A stack of five layers of electrons and holes

Fermions with the Coulomb interaction fill parallel planes, each with density 1/(πr_s²) and a neutralizing background in that plane, with no tunnelling. In Hartree units, we bound the ground-state energy per particle, ε, for d = 15, 50 and 100.

Layer | Height z | Charge | r_s | Flavours | Principal masses
1 | 0 | −1 | 40 | 6 | 1, 5
2 | d | −1 | 30 | 4 | 5
3 | 3d | 1 | 60 | 4 | 1, 5
4 | 4d | −1 | 80 | 1 | 0.5, 1
5 | 5d | −1 | 30 | 2 | 1, 5

Bounds on ε are rounded outwards (lower ones down, upper ones up). Gaps and the trial's gain come from the printed numbers.

A layer with ν flavours has kinetic energy at least t = 1/(ν m r_s²), and its Fermi sea has the exchange energy −8/(3π√ν r_s), with m the masses' geometric mean and exchange reduced by the ellipse. From above, each layer is independently a sea, a polarized sea or a crystal (a polarized determinant of Gaussians on a triangular lattice). Let x be its share of the particles.

Layer | Share x | t | Exchange | Best state | Kinetic | Potential
1 | 36/189 | 0.0000466 | −0.00833 | crystal | 0.00143 | −0.02627
2 | 64/189 | 0.0000556 | −0.0141 | crystal | 0.00117 | −0.03555
3 | 16/189 | 0.0000311 | −0.00680 | crystal | 0.000751 | −0.01766
4 | 9/189 | 0.000221 | −0.0105 | crystal | 0.000768 | −0.01301
5 | 64/189 | 0.000248 | −0.0192 | crystal | 0.00219 | −0.03470
So Σxt = 0.00012 and ε ≤ −0.0293.

From below (Onsager, Lieb–Narnhofer), smear each charge of layer i, and its background, over a ball of radius Rᵢ, and let zᵢⱼ be the layers' distances. By Newton's theorem that can only lower repulsion, and leaves attraction alone if Rᵢ + Rⱼ ≤ zᵢⱼ. The smeared energy is positive, once the self-energies 3x/(5R) are added. A sheet's potential is −2πn|z|, so unsmearing the backgrounds costs xᵢ⟨|zᵢⱼ + h − h′| − zᵢⱼ⟩/r_s,j² for each ordered pair of layers, h and h′ being heights in their balls. Within a layer that's 18xR/(35r_s²). For hollow shells 3/5 and 18/35 become 1/2 and 2/3.

d = 15 | 1 | 2 | 3 | 4 | 5
R | 28.4 | 22.4 | 7.6 | 7.4 | 22.4
R/r_s | 0.71 | 0.75 | 0.13 | 0.093 | 0.75
self-energy | 0.00402 | 0.00907 | 0.00668 | 0.00386 | 0.00907
own background | 0.00174 | 0.00433 | 0.00009 | 0.00003 | 0.00433
Opposite charges about touch for 2–3 (22.4 + 7.6 ≤ 30), 3–4 (7.6 + 7.4 ≤ 15) and 3–5 (7.6 + 22.4 ≤ 30). The overlap 1–2 (28.4 + 22.4 > 15) costs 0.00132 and 4–5 (7.4 + 22.4 > 15) costs 0.00006. So ε ≥ 0.00012 − 0.03270 − 0.01052 − 0.00138, which certifies −0.0445.

d = 50 | 1 | 2 | 3 | 4 | 5
R | 41 | 32 | 28 | 22 | 32
R/r_s | 1.0 | 1.1 | 0.47 | 0.28 | 1.1
self-energy | 0.00279 | 0.00635 | 0.00181 | 0.00130 | 0.00635
own background | 0.00251 | 0.00619 | 0.00034 | 0.00008 | 0.00619
Opposite charges about touch for 3–4 (28 + 22 ≤ 50). The overlap 1–2 (41 + 32 > 50) costs 0.00005. The remaining overlap 4–5 costs less than 0.00001. So ε ≥ 0.00012 − 0.01860 − 0.01531 − 0.00006, which certifies −0.0339.

d = 100 | 1 | 2 | 3 | 4 | 5
R | 43 | 32 | 50 | 50 | 32
R/r_s | 1.1 | 1.1 | 0.83 | 0.63 | 1.1
self-energy | 0.00266 | 0.00635 | 0.00102 | 0.00057 | 0.00635
own background | 0.00263 | 0.00619 | 0.00060 | 0.00019 | 0.00619
Opposite charges about touch for 3–4 (50 + 50 ≤ 100). No two layers' balls overlap. So ε ≥ 0.00012 − 0.01695 − 0.01580, which certifies −0.0327.

ε ≥ | d = 15 | d = 50 | d = 100
equal shells | −0.0711 (R = 7.5) | −0.0350 (R = 25) | −0.0346 (R = 29)
unequal shells | −0.0432 | −0.0347 | −0.0338
unequal balls | −0.0445 | −0.0339 | −0.0327
best gap/0.0294, the trial's gain over Σxt | 47% | 16% | 12%